An acceptor in a spherical valence band under uniaxial strain

The Luttinger parameters are γ₁ = 1 and γ₂ = γ₃ = 0.2. With spin-3/2 matrices J, in effective atomic units, H = 0.75p² − 0.2(p·J)² − J_z² − 1/r. Enclose E, the lowest level with F_z = L_z + J_z = 3/2 and even parity, in the 3D continuum.

Bounds are rounded outwards (lower ones down, upper ones up). Gaps and percentages come from the printed numbers.

The bands' inverse masses are 0.6 and 1.4. At p = 0 the states J_z = 3/2, 1/2, −1/2, −3/2 have energies −2.25, −0.25, −0.25 and −2.25, so the lowest edge is E₀ = −2.25. The kinetic energy is ½p·Gp for a 12×12 matrix G, whose symmetric choice has eigenvalues 0.2 (×4), 1.2 (×6) and 2 (×2). The momenta commute, so 0.4iε_abc J_c can be added to G_ab for free, which makes them 0.6 (×10) and 3 (×2).

The kinetic energy is at least 0.3p², and the sector's lowest Coulomb level has n = 1, so E ≥ −1/(2·0.6·1²) − 2.25 ≥ −3.0834. From above, the trial function e^(−λr) with nℓ, m, spin = 1s, 0, 3/2 has ⟨H⟩ = 0.5λ² − λ − 2.25, and λ = 1 gives E ≤ −2.75.

To prove E ≥ ε, show that H − ε has no negative eigenvalue. For a share t of the kinetic energy, write H − ε = [t(p² + λ²)/2 − 1/r] + W. The bracket is diagonal in the Sturmians, which are Coulomb functions with the common exponent λ and ⟨1/r⟩ = 1. Its entries are tλn − 1, with n = radial nodes + ℓ + 1, so only the first few are negative. W is a sum of squares ‖Xψ‖². Projecting each Xψ on a few Sturmians can only lower it, and leaves a finite matrix (Bazley–Fox).

Take t = 0.59, λ = 1.45 and ε = −2.8703, so that W = ½p·(G − 0.59)p + diag(0.0000625, 2.0000625, 2.0000625, 0.0000625). Drop the last term, which is positive. Let c₁ to c₁₀ be ψ's coefficients on (nℓ, m, spin) = (1s, 0, 3/2), (2s, 0, 3/2), (3s, 0, 3/2), (3d, 2, −1/2), (3d, 1, 1/2), (3d, 0, 3/2), (4s, 0, 3/2), (4d, 2, −1/2), (4d, 1, 1/2), (4d, 0, 3/2). The bracket is nonnegative on all others, and on these it gives
  −0.1445c₁² + 0.711c₂² + 1.5665c₃² + 1.5665c₄² + 1.5665c₅² + 1.5665c₆² + 2.422c₇² + 2.422c₈² + 2.422c₉² + 2.422c₁₀².
Projected on n ≤ 3, the term in p·(G − t)p adds
  0.2675(c₁ + (√2/3)c₂ − (√3/3)c₃ + (80√3/123)c₄ − (80√3/123)c₅ + (40√6/123)c₆ − (1/3)c₇ + (40√2/123)c₈ − (40√2/123)c₉ + (40/123)c₁₀)²
  + 0.2973(c₂ − (√2/2)c₇ + (40/41)c₈ − (40/41)c₉ + (20√2/41)c₁₀)²
  + 0.01719(c₄ − (40/81)c₅ + (20√2/81)c₆ + (√6/6)c₈ − (20√6/243)c₉ + (20√3/243)c₁₀)²
  + 0.01300(c₅ − (20√2/121)c₆ + (√6/6)c₉ − 0.09543c₁₀)²
  + 0.01014(c₆ + (√6/6)c₁₀)²
  + 0.01432(c₈ − (40/81)c₉ + (20√2/81)c₁₀)²
  + 0.01083(c₉ − (20√2/121)c₁₀)²
  + 0.008448(c₁₀)².
The sum has the diagonal 0.123, 1.07, 1.66, 1.92, 1.92, 1.75, 2.60, 2.78, 2.78, 2.60. Eliminating c₁₀ down to c₁ gives the pivots 2.60, 2.76, 2.72, 2.55, 1.74, 1.87, 1.83, 1.62, 0.951, 0.015. With no negative pivots, E ≥ −2.8703.

Now every square is projected on n ≤ N + 1 and ℓ ≤ max ℓ + 1. The upper bound is Rayleigh–Ritz's on n ≤ N, with its own λ, and both are checked in interval arithmetic.
N | max ℓ | functions | λ | t | lower | upper | gap/binding | seconds, given λ
1 | 0 | 1 | 1.4 | 0.59 | −2.873 | −2.750 | 0.23 | 0.1
2 | 1 | 2 | 1.4 | 0.58 | −2.822 | −2.750 | 0.13 | 0.1
3 | 2 | 6 | 1.4 | 0.56 | −2.808 | −2.7885 | 0.036 | 0.2
5 | 4 | 18 | 1.4 | 0.56 | −2.7995 | −2.79509 | 0.0081 | 0.2
7 | 5 | 34 | 1.4 | 0.55 | −2.7977 | −2.79577 | 0.0035 | 0.2
10 | 6 | 74 | 1.4 | 0.55 | −2.79672 | −2.796001 | 0.0013 | 0.2
14 | 7 | 122 | 1.4 | 0.55 | −2.79634 | −2.796044 | 5.4e-4 | 0.3
20 | 8 | 242 | 1.4 | 0.55 | −2.79617 | −2.796053 | 2.1e-4 | 0.5
28 | 10 | 442 | 1.4 | 0.55 | −2.796097 | −2.796055 | 7.7e-5 | 1
36 | 12 | 698 | 1.4 | 0.55 | −2.796076 | −2.796055 | 3.8e-5 | 2
The binding energy obeys 0.546055 ≤ E₀ − E ≤ 0.546076, and relative gaps use its lower end. The earlier lower bounds fall short of the best upper one by 53% (heaviest mass) and 14% (the worked projection).

Keeping only the lowest angular momenta, at N = 20 and the same λ, with t searched afresh:
max ℓ | its weight in ψ at N = 36 (uncertified) | lower | upper
0 | 0.9753 | −2.837 | −2.749
2 | 0.0245 | −2.79635 | −2.79577
4 | 1.4e-4 | −2.79617 | −2.796052
6 | 6.6e-7 | −2.79617 | −2.796053

The best Ritz function's moments (uncertified), with the first trial's in brackets, are ⟨1/r⟩ ≈ 1.12 (1.00), ⟨r⟩ ≈ 1.36 (1.50), ⟨p²⟩ ≈ 1.34 (1.00), ⟨J_z⟩ ≈ 1.49 (1.50) and ⟨J_z²⟩ ≈ 2.23 (2.25).

Varying the coefficient of J_z²:
coefficient of J_z² | E₀ | binding at least | at most
0 | 0 | 0.58540 | 0.58544
−0.5 | −1.125 | 0.55672 | 0.55677
−1 | −2.25 | 0.54605 | 0.54608
−2 | −4.5 | 0.53652 | 0.53657
−4 | −9 | 0.52924 | 0.52929

The sector's lowest level of H + gJ_z² is concave in g, and its slope is the mean ⟨J_z²⟩. So the chords between lower bounds at ±g and E ≤ −2.796055 enclose that mean.
g | lower at g | lower at −g | mean ≥ | ≤
0.3 | −2.126535 | −3.467249 | 2.2317 | 2.2374
0.03 | −2.729034 | −2.863135 | 2.2340 | 2.2360
0.003 | −2.789371 | −2.802782 | 2.228 | 2.243